Random isotopes in a harmonic kagome lattice: the zero-point energy

Atoms of mass 1 on the infinite kagome lattice (corner-sharing triangles) have one displacement x each. A site has 4 neighbours. A bond costs ½K(x_i − x_j)², with K = 1. Independently, with probability 1/2, each atom has its mass multiplied by 4.
Bound the quantum ground-state energy per atom, e, with ħ = 1.

Bounds and ranges, including those in percent, are rounded outwards (lower ends down, upper ends up). Gaps and other percentages come from the printed bounds.

Let ξ = 1 or 1/4 be the factor on an atom's inverse mass, so that ξ_k = ⟨ξᵏ⟩ = 5/8, 17/32, 65/128, 257/512, 1025/2048. With D the force-constant matrix in mass-weighted coordinates, e = ½ tr √D per atom. This is 0.95346 to 0.95349 if every ξ = 1, and 0.47673 to 0.47675 if every ξ = 1/4. It is jointly concave in the ξ's and, as a trace norm, jointly convex in their square roots. By Jensen's inequality, the uniform crystal with ξ = 5/8 gives e ≤ 0.7538, and that with ξ = 9/16 = ⟨√ξ⟩² gives e ≥ 0.7150. The latter is also the energy of two pure domains, up to rounding.

At most μ₀ = 1 mode per atom can have ω > 0. The moments μ_k = tr Dᵏ per atom are sums over closed walks on the atoms. Staying has the weight 4/m, and stepping along a bond −K/m. Using one atom j times brings a factor ξ_j:
μ₁ = 4ξ₁ = 5/2
μ₂ = 16ξ₂ + 4ξ₁² = 161/16
μ₃ = 64ξ₃ + 48ξ₁ξ₂ − 4ξ₁³ = 6075/128
μ₄ = 256ξ₄ + 256ξ₁ξ₃ + 132ξ₂² − 40ξ₁²ξ₂ = 15277/64
μ₅ = 1024ξ₅ + 1280ξ₁ξ₄ + 1360ξ₂ξ₃ − 80ξ₁²ξ₃ − 100ξ₁ξ₂² − 40ξ₁³ξ₂ = 1272075/1024

Now 2e sums ω over the modes, and μ_k sums ω²ᵏ. By Hölder's inequality, e ≤ ½√(μ₀μ₁) ≤ 0.7906 and e ≥ ½√(μ₁³/μ₂) ≥ 0.6230. Polynomials that are nonnegative for ω ≥ 0 and have no odd power beyond ω, summed over the modes, do better:
(ω − 1)²(ω − 2)²(ω² + 6ω + 11) = ω⁶ − 12ω⁴ + 75ω² − 108ω + 44 ≥ 0, so 216e ≤ 44μ₀ + 75μ₁ − 12μ₂ + μ₃, or e ≤ 0.7325.
ω(ω − 1.5)²(ω − 2.5)²(316ω³ + 2528ω² + 7201ω + 7680) = 316ω⁸ − 5597ω⁶ + 36387.25ω⁴ − 129135.9375ω² + 108000ω ≥ 0, so 216000e ≥ 129135.9375μ₁ − 36387.25μ₂ + 5597μ₃ − 316μ₄, or e ≥ 0.6801.

Such polynomials with n double roots need the moments up to μ_2n, and the best roots are Gauss nodes. The moments are exact, from an expansion in the fluctuations of ξ with the listed number of terms.
n | μ_2n/μ_(2n−1) | terms | e ≥ | e ≤ | gap/upper bound | seconds from n − 1 to n
2 | 5.03 | 86 | 0.688 | 0.729 | 5.6% | 0.002
3 | 5.32 | 461 | 0.7063 | 0.7218 | 2.1% | 0.003
4 | 5.47 | 2321 | 0.7114 | 0.7195 | 1.1% | 0.006
5 | 5.57 | 11349 | 0.7142 | 0.7186 | 0.61% | 0.02
6 | 5.63 | 54464 | 0.71546 | 0.71818 | 0.38% | 0.1
8 | 5.72 | 1178443 | 0.71652 | 0.71779 | 0.18% | 4
In all, 0.71652 ≤ e ≤ 0.71779.

The random mixture lies 0.1% to 0.4% above two pure domains, so zero-point motion strictly favours demixing. At other probabilities, with n = 7 or the domains for the lower bound:
probability | μ₁ | μ₂ | e ≥ | e ≤ | excess over domains
0.1 | 3.7 | 17.9225 | 0.90596 | 0.90697 | 0.01% to 0.14%
0.25 | 3.25 | 14.890625 | 0.83513 | 0.83649 | 0.09% to 0.27%
0.75 | 1.75 | 5.515625 | 0.59615 | 0.59811 | 0.03% to 0.37%
0.9 | 1.3 | 2.9225 | 0.52440 (domains) | 0.52571 | at most 0.25%